Smearing bounds for a quantum plasma of two species

Point charges Z fill space on a rigid background of charge density −3/(4πr_s³), with Coulomb forces, in Hartree units. We bound the ground-state energy per particle, ε, at r_s = 0.08, 0.2, 2 and 5.

Species | Fixed share | Z | Mass | Statistics
A | 0.4 | 3 | 1 | Fermi, one flavour
B | 0.6 | 5 | 4 | Fermi, four flavours

Bounds are rounded outwards (lower ones down, upper ones up) unless marked ≈, and each species' trial energy is rounded up. Gaps come from the printed numbers.

Following Lieb and Narnhofer, smear each charge over a radius R, with a share Q(y) of it within yR. By Newton's theorem that lowers the repulsion, and with the self-energies Z²α/R added the electrostatic energy is positive. Here α = (1 + ∫₀¹Q²/y² dy)/2. The background costs ZβR²/(2r_s³) more, with β = ∫₀¹y² dQ. The best R = r_s∛(Zα/β) bounds the potential energy by −cZ^(5/3)/r_s, where c = (3/2)∛(α²β).

(a) The density ∝ y(1 + y)(1 − y²) has Q = (105/59)y⁴ + (84/59)y⁵ − (70/59)y⁶ − (60/59)y⁷, so Q²/y² = (11025/3481)y⁶ + (17640/3481)y⁷ − (7644/3481)y⁸ − (24360/3481)y⁹ − (5180/3481)y¹⁰ + (8400/3481)y¹¹ + (3600/3481)y¹². Then 2α = 1 + 1575/3481 + 2205/3481 − 2548/10443 − 2436/3481 − 5180/38291 + 700/3481 + 3600/45253 = 1922641/1493349, and β = 70/59 + 60/59 − 105/118 − 140/177 = 185/354. So ∛(α/β) = 1.072 and c ≤ 0.9008.

(b) The density ∝ (1 + 2y²)/y² has Q = (3/5)y + (2/5)y³, so Q²/y² = 9/25 + (12/25)y² + (4/25)y⁴. Then 2α = 1 + 9/25 + 4/25 + 4/125 = 194/125, and β = 1/5 + 6/25 = 11/25. So ∛(α/β) = 1.208 and c ≤ 0.9635.

(c) The density ∝ (1 + 3y)(1 − y) has Q = (10/7)y³ + (15/7)y⁴ − (18/7)y⁵, so Q²/y² = (100/49)y⁴ + (300/49)y⁵ − (135/49)y⁶ − (540/49)y⁷ + (324/49)y⁸. Then 2α = 1 + 20/49 + 50/49 − 135/343 − 135/98 + 36/49 = 955/686, and β = 6/7 + 10/7 − 90/49 = 22/49. So ∛(α/β) = 1.157 and c ≤ 0.9022.

The uniform ball has α = β = 3/5 and c = 9/10, the best of these. Here ⟨Z^(5/3)⟩ = 0.4 × 6.24025 + 0.6 × 14.6201 = 11.2682, which one radius for all would raise to ∛(⟨Z²⟩²⟨Z⟩) = ∛(18.6² × 4.2) = 11.3264. Ideal Fermi seas bound the kinetic energy by (0.4 × 0.365794 + 0.6 × 0.0475551)/r_s² ≈ 0.174851/r_s². From above, fermions take the best of a Fermi sea, a polarized one and a polarized determinant of Gaussians on a bcc lattice. The species are either mixed but independent, or apart in neutral domains, and the table has each one's energy per particle.

r_s | 0.08 | 0.2 | 2 | 5
ε ≥, uniform balls of one radius | −100.2 | −46.60 | −5.054 | −2.032
ε ≥, (a) | −99.6 | −46.39 | −5.032 | −2.024
ε ≥, (b) | −108.4 | −49.92 | −5.385 | −2.165
ε ≥, (c) | −99.8 | −46.46 | −5.040 | −2.027
ε ≥, uniform balls with R ∝ ∛Z | −99.5 | −46.34 | −5.027 | −2.022
A mixed | 27.5 (sea) | −2.71 (sea) | −1.349 (crystal) | −0.612 (crystal)
B mixed | −84.0 (crystal) | −42.67 (crystal) | −5.353 (crystal) | −2.214 (crystal)
ε ≤, mixed | −39.4 | −26.68 | −3.751 | −1.573
A apart | 86.8 (sea) | 3.07 (sea) | −1.876 (crystal) | −0.885 (crystal)
B apart | −89.8 (crystal) | −46.74 (crystal) | −5.956 (crystal) | −2.469 (crystal)
ε ≤, apart | −19.1 | −26.81 | −4.324 | −1.835
best gap/(0.9⟨Z^(5/3)⟩/r_s) | 47% | 39% | 14% | 9.2%